The order of levels in a quadratic-plus-quartic potential in three dimensions

(a) A particle in three dimensions has H = −∇² + V with V = 4r⁴ + r²/4 (ħ²/2m = 1). Let E(n, ℓ) be the level with n radial nodes and angular momentum ℓ ≥ 0. Place E(1, 1) among the nodeless levels E(0, ℓ).
(b) Place E(1, 2) among the nodeless levels E(0, ℓ). The rest is as in (a).

Bounds are rounded outwards (lower ones down, upper ones up). Percentages come from the rounded numbers as printed.

(a) Sector ℓ = 1. Writing ψ = rYf(r), with Y a spherical harmonic, makes f a radial function in 5 dimensions, with ∇²f = f″ + 4f′/r and weight r⁴. Let ξ = P exp(−∫W dr) have one node. States that vanish at ξ's node form a subspace of codimension one, on which Barta's argument works on each side, so E(1, 1) ≥ inf U with U = Hξ/ξ = V + div W − W² + (2WP′ − ∇²P)/P and div W = W′ + 4W/r. W is chosen to cancel the pole, and primes mean d/dr. Take P = r² − 3/4 and W = 10r/3. Then
  2WP′ − ∇²P = 40r²/3 − 10 = (40/3)(r² − 3/4)
  V + div W − W² = 4r⁴ − 391r²/36 + 50/3
  U = 4r⁴ − 391r²/36 + 30
  U − 181/8 = 4r⁴ − 391r²/36 + 59/8 = 4(r² − 391/288)² + 47/20736 ≥ 0
so E(1, 1) ≥ 181/8 > 22.62.

Take φ = √r·e^(−2r²) and the orthogonal χ = (r² − 3/4)φ. Matrix elements are taken as (g, Hh) = ∫(g′h′ + Vgh). Averaging over the normalized φ², ⟨rⁿ⁺²⟩/⟨rⁿ⟩ = (n + 6)/8, so ⟨1/r²⟩ = 2, ⟨r²⟩ = 3/4, ⟨r⁴⟩ = 3/4, ⟨r⁶⟩ = 15/16 and ⟨r⁸⟩ = 45/32. Then
  (φ, Hφ) = ⟨4r⁴ + 65r²/4 − 4 + 1/(4r²)⟩ = 3 + 195/16 − 4 + 1/2 = 187/16
  (φ, Hχ) = ⟨4r⁶ + 53r⁴/4 − 387r²/16 + 17/4 − 3/(16r²)⟩ = 15/4 + 159/16 − 1161/64 + 17/4 − 3/8 = −37/64
  (χ, Hχ) = ⟨4r⁸ + 41r⁶/4 − 337r⁴/8 + 2137r²/64 − 33/8 + 9/(64r²)⟩ = 45/8 + 615/64 − 1011/32 + 6411/256 − 33/8 + 9/32 = 1239/256
  ‖χ‖² = ⟨r⁴ − 3r²/2 + 9/16⟩ = 3/4 − 9/8 + 9/16 = 3/16
The Ritz values solve (E − 187/16)(E − 413/16) = 1369/768, so E(0, 1) ≤ 75/4 − √((113/16)² + 1369/768) = 75/4 − √29757/24 < 11.57 and E(1, 1) ≤ 75/4 + √((113/16)² + 1369/768) = 75/4 + √29757/24 < 25.94.

Sector ℓ = 2, where ψ = r²f(r) times a harmonic and the weight is r⁶. The state f = e^(−ar²/2) has ⟨rⁿ⁺²⟩/⟨rⁿ⟩ = (n + 7)/(2a), and kinetic energy 7a/2. So ⟨H⟩ = 7a/2 + 63/a² + 7/(8a), which has a minimum near a = 3.33, and a = 7/2 gives E(0, 2) ≤ 49/4 + 36/7 + 1/4 = 247/14 < 17.65.

Sector ℓ = 4, where ψ = r⁴f(r) times a harmonic and the weight is r¹⁰. Here H ≥ inf U with U = V + div W − W² and div W = W′ + 10W/r. For W = 7r/2,
  div W = 77/2 and W² = 49r²/4
  U = 4r⁴ − 12r² + 77/2
  U − 59/2 = 4r⁴ − 12r² + 9 = 4(r² − 3/2)² ≥ 0
so E(0, 4) ≥ 59/2 = 29.5.

So E(0, 2) < E(1, 1) < E(0, 4), with 22.62 ≤ E(1, 1) ≤ 25.94, a width of 23% of its numerical height above E(0, 1). These bounds don't place E(0, 3). Numerically (uncertified), E(1, 1) ≈ 25.746, E(0, 1) ≈ 11.493, E(0, 2) ≈ 17.479, E(0, 3) ≈ 24.011 and E(0, 4) ≈ 31.010.

(b) Sector ℓ = 2. Writing ψ = r²Yf(r), with Y a spherical harmonic, makes f a radial function in 7 dimensions, with ∇²f = f″ + 6f′/r and weight r⁶. The harmonic potential V₀ = 49r²/4 has levels eₙ = (7/2)(4n + 7). Since
  V − V₀ + 9 = 4r⁴ − 12r² + 9 = 4(r² − 3/2)² ≥ 0
min–max gives E(1, 2) ≥ 77/2 − 9 = 59/2.

Take φ = √r·e^(−2r²) and the orthogonal χ = (r² − 1)φ. Averaging over the normalized φ², ⟨rⁿ⁺²⟩/⟨rⁿ⟩ = (n + 8)/8, so ⟨1/r²⟩ = 4/3, ⟨r²⟩ = 1, ⟨r⁴⟩ = 5/4, ⟨r⁶⟩ = 15/8 and ⟨r⁸⟩ = 105/32. Then
  (φ, Hφ) = ⟨4r⁴ + 65r²/4 − 4 + 1/(4r²)⟩ = 5 + 65/4 − 4 + 1/3 = 211/12
  (φ, Hχ) = ⟨4r⁶ + 49r⁴/4 − 113r²/4 + 21/4 − 1/(4r²)⟩ = 15/2 + 245/16 − 113/4 + 21/4 − 1/3 = −25/48
  (χ, Hχ) = ⟨4r⁸ + 33r⁶/4 − 97r⁴/2 + 93r²/2 − 13/2 + 1/(4r²)⟩ = 105/8 + 495/32 − 485/8 + 93/2 − 13/2 + 1/3 = 797/96
  ‖χ‖² = ⟨r⁴ − 2r² + 1⟩ = 5/4 − 2 + 1 = 1/4
The Ritz values solve (E − 211/12)(E − 797/24) = 625/576, so E(0, 2) ≤ 1219/48 − √((125/16)² + 625/576) < 17.52 and E(1, 2) ≤ 1219/48 + √((125/16)² + 625/576) < 33.28.

Sector ℓ = 3, where ψ = r³f(r) times a harmonic and the weight is r⁸. The state f = e^(−ar²/2) has ⟨rⁿ⁺²⟩/⟨rⁿ⟩ = (n + 9)/(2a), and kinetic energy 9a/2. So ⟨H⟩ = 9a/2 + 99/a² + 9/(8a), which has a minimum near a = 3.55, and a = 7/2 gives E(0, 3) ≤ 63/4 + 396/49 + 9/28 = 2367/98 < 24.16.

Sector ℓ = 5, where ψ = r⁵f(r) times a harmonic and the weight is r¹². Here H ≥ inf U with U = V + div W − W² and div W = W′ + 12W/r. For W = 4r,
  div W = 52 and W² = 16r²
  U = 4r⁴ − 63r²/4 + 52
  U − 291/8 = 4r⁴ − 63r²/4 + 125/8 = 4(r² − 63/32)² + 31/256 ≥ 0
so E(0, 5) ≥ 291/8 > 36.37.

So E(0, 3) < E(1, 2) < E(0, 5), with 29.50 ≤ E(1, 2) ≤ 33.28, a width of 24% of its numerical height above E(0, 2). These bounds don't place E(0, 4). Numerically (uncertified), E(1, 2) ≈ 33.113, E(0, 2) ≈ 17.479, E(0, 3) ≈ 24.011, E(0, 4) ≈ 31.010 and E(0, 5) ≈ 38.421.